Ground-state energy of a 6:1 mixture of point ions with Z = 1 and 5 in 3 dimensions

Classical point ions of the species P and Q, with charges Z = 1 and 5, fill space in the proportions 6:1. The pair energy is Z_i Z_j/r. A rigid background of charge density −1 neutralizes them, so a formula unit takes the volume 11. Bound E₀, the infimum of the energy per formula unit P₆Q over all periodic arrangements, with any cell.

Bounds are rounded outwards (lower ones down, upper ones up). Gaps and other differences come from the printed bounds.

Spread each charge over a ball of radius a. That can only lower the repulsions, and the smeared system's field energy is nonnegative. Undoing the self-energy and the change in the background's attraction leaves −3Z²/(5a) − 2πZa²/5 per particle (Onsager, Lieb and Narnhofer). With one radius for all, the best volume is ΣZ²/ΣZ = 31/11, so a = 0.8762 and E₀ ≥ −31.85 (bounds use the unrounded a). It's better to let each cover just the background that it neutralizes, which gives −0.9Z²/a:
species | a | bound per particle | number
P | 0.62035 | −1.450793 | 6
Q | 1.0608 | −21.210719 | 1
The sum is E₀ ≥ −29.9155.

Neutral crystals can coexist as thick slabs, and their energies add. The table gives Ewald energies per particle. It has the pure crystals and the best compounds tried (overall or for this composition), whose free parameters are tuned within a range.
formula | structure type | if unmixed | change | value, at most
P | bcc | – | – | −1.444230
Q | bcc | – | – | −21.114781
PQ | rock salt | −11.279506 | 0.0034 | −11.276112
P₂Q | AlB₂ (c/a = 1.03) | −8.001080 | −0.024 | −8.025538
P₅Q | CaCu₅ (c/a = 0.75) | −4.722655 | 0.0015 | −4.721158
P₆Q | CaB₆ | −4.254309 | 0.051 | −4.202876
P₁₃Q | NaZn₁₃ | −2.849269 | −0.0060 | −2.855262
The lowest combination with the right composition is (7/11) P₂Q + (4/11) P₁₃Q, with E ≤ −29.8573. Here P₂Q is P6/mmm with a = 1.988 and c/a = 1.028, Q at (0, 0, 0), P at (1/3, 2/3, 1/2). Here P₁₃Q is Fm-3c with a = 5.241, Q at (1/4, 1/4, 1/4), P at (0, 0, 0) and (0, 0.179, 0.114). This state is 0.0582 above the better smearing bound. Overlaps account (from unrounded values) for 5.2% (P–P), 15.7% (P–Q) and 1.9% (Q–Q), and field energy for the rest.

More generally, replace each pair energy by a smooth h_ij(r) that is no larger. If the matrix of Fourier transforms ĥ_ij(k) is positive semidefinite, the sum of h over all pairs and self-pairs is a sum of squares over k, so keeping k = 0 alone gives E₀ ≥ [Σ n_i n_j ∫(h_ij − v_ij)/11 − Σ n_i h_ii(0)]/2, where n = 6, 1 and v_ij is the true pair energy. A semidefinite program takes h_ij as a Gaussian-smoothed pair energy plus a polynomial in r² times a Gaussian, and interval arithmetic verifies it. Its dual is the relaxed optimum, a set of neighbour shells (uncertified, and counted only above 0.02 neighbours) that no crystal need have. The uniform balls aren't among these functions, which is why a low degree can do worse. The table has the nearest shell of each kind of pair. Gaps are relative to the size of the upper bound.
method | P around P | Q around P | Q around Q | lower bound | gap | seconds (per Gaussian width)
one radius | – | – | – | −31.85 | 6.7% | –
own radii | – | – | – | −29.9155 | 0.19% | –
degree 3 | 17.3 at 1.20 | 0.36 at 1.65 | 37.8 at 2.21 | −30.131 | 0.92% | 0.2
degree 7 | 8.12 at 1.13 | 3.36 at 1.57 | 4.7 at 2.02 | −29.8964 | 0.13% | 0.2
degree 15 | 7.47 at 1.13 | 3.62 at 1.56 | 2.72 at 1.99 | −29.8792 | 0.073% | 0.5
degree 25 | 7.31 at 1.13 | 3.7 at 1.56 | 2.45 at 1.99 | −29.8787 | 0.072% | 0.98
So −29.8787 ≤ E₀ ≤ −29.8573. For comparison, P₂Q has 3 P around P at 1.15, 6 Q around P at 1.54 and 6 Q around Q at 1.99; P₁₃Q has 1.85 P around P at 1.11, 1.85 Q around P at 1.54 and 6 Q around Q at 2.62.

Do the species mix? For one species with Z = 1 at density 1, the same method proves an energy ε of at least −1.448107 per particle. By scaling, a fully separated state, whatever its crystals, has E ≥ Σ n Z^(5/3) ε ≥ −29.8601, and the pure crystals above give E ≤ −29.7801. No trial state here is below −29.8601, so the bounds only show that mixing saves at most 0.0986 per formula unit.